Is there a gap in a qubit chain with the moves 0100 ↔ 1000 and 0110 ↔ 1001?

Each site of an infinite chain has the states |0⟩, |1⟩, and H = Σhᵢ, where hᵢ acts on 4 consecutive sites as 3P₁ + P₂ + P₃, with orthogonal projectors on
P₁: 3|0100⟩ − |1000⟩
P₂: |0110⟩ − |1001⟩
P₃: |1100⟩
Bound Δ, the infimum of the positive spectrum over all finite defects and domain walls between zero-energy states.

All bounds are rounded outwards (lower ones down, upper ones up).

The moves conserve the count N(1). Up to period 3, the repeating patterns on which no term acts are 0, 1 and 01.

Upper bounds. H maps a finite defect in such patterns only to other shapes and positions of it, and any positive level among these is at least Δ (z is the Bloch phase per step, tried at ±1). A search of hundreds of defects for low levels gave these examples:
- …000 1 000… only hops, in steps of 1. On it 10H = 30 − 9z − 9z⁻¹. At z = 1 this is 6/5.
- …0101 10 0101… only hops, in steps of 2. On it 2H = 4 − z − z⁻¹. At z = 1 this is 1.
- …111 00 111… and …111 0110 111… form a closed class, which stays in place. On it 2H = [[3,−1], [−1,1]]. Here the lowest level is (2 − √2)/2 ≤ 0.2929.

On 5 sites, h₁+h₂ splits the strings on which it acts into connected classes:
00100 01000 10000: [[27,−9,0], [−9,30,−9], [0,−9,3]]/10, eigenvalues 0, 21/10, 39/10
00110 01001 10001: [[5,−5,0], [−5,32,−9], [0,−9,3]]/10, characteristic polynomial x(20x² − 80x + 33), eigenvalues 0, (20 − √235)/10, (20 + √235)/10
01100 10010 (and 1 more with this spectrum): [[3,−1], [−1,1]]/2, characteristic polynomial 2x² − 4x + 1, eigenvalues (2 − √2)/2, (2 + √2)/2
01101 10011: [[1,−1], [−1,1]]/2, eigenvalues 0, 1
10100 11000: [[27,−9], [−9,13]]/10, characteristic polynomial 10x² − 40x + 27, eigenvalues (20 − √130)/10, (20 + √130)/10
11100: 1

On 7 sites, h₁+h₂+h₃+h₄ has these lowest classes:
0001100 0010010 0100010 1000010: [[15,−5,0,0], [−5,32,−9,0], [0,−9,30,−9], [0,0,−9,3]]/10, characteristic polynomial 200x⁴ − 1600x³ + 3868x² − 2796x + 9, eigenvalues 0.00323, 1.34, 2.51, 4.15
0010110 0011001 0100101 1000101: [[5,−5,0,0], [−5,20,−5,0], [0,−5,32,−9], [0,0,−9,3]]/10, characteristic polynomial 40x⁴ − 240x³ + 376x² − 112x + 3, eigenvalues 0.0297, 0.348, 2.01, 3.61
0101101 0110011 1001011: [[1,−1,0], [−1,4,−1], [0,−1,1]]/2, characteristic polynomial (2x − 1)(2x² − 5x + 1), eigenvalues (5 − √17)/4, 1/2, (5 + √17)/4
0110101 1001101 1010011 1100011: [[5,−5,0,0], [−5,10,−5,0], [0,−5,32,−9], [0,0,−9,13]]/10, characteristic polynomial 40x⁴ − 240x³ + 404x² − 228x + 27, eigenvalues 0.159, 0.890, 1.31, 3.64
0110110 0111001 1001110: [[2,−1,−1], [−1,3,0], [−1,0,1]]/2, characteristic polynomial (x − 1)(4x² − 8x + 1), eigenvalues (2 − √3)/2, 1, (2 + √3)/2
1011011 1100111 (and 2 more with this spectrum): [[1,−1], [−1,3]]/2, characteristic polynomial 2x² − 4x + 1, eigenvalues (2 − √2)/2, (2 + √2)/2

Lower bounds. Let εₘ be the least nonzero level of m consecutive terms with open ends. Terms more than 3 apart commute, so their products are ≥ 0, and ‖h‖ ≤ 3. Squaring the block and adding its translates, as Knabe did, then gives Δ ≥ (mεₘ − 3² × 3)/(m − 3), which no length below makes positive. A semidefinite program also looks for a γ for which H² − γH splits into positive m-term pieces and positive distant products, so Δ ≥ γ.
m | largest matrix | εₘ ≥ | in the class of | unknowns in the program | γ | seconds
4 | 9 | 0.00323 | 0001100 | 67 | fails (≈ −0.37) | 0.04
5 | 14 | 0.000357 | 00001100 | 224 | fails (≈ −0.019) | 0.1
6 | 28 | 0.00003 | 000001100 | 717 | none | 0.3
7 | 48 | 0.000004 | 0000001100 | 2282 | none | 4
8 | 90 | 0.0000004 | 00000001100 | 7390 | none | 57
9 | 165 | 0.00000005 | 000000001100 | – | not run | 0.2

So Δ ≤ 0.2929, and none of these lower bounds is positive.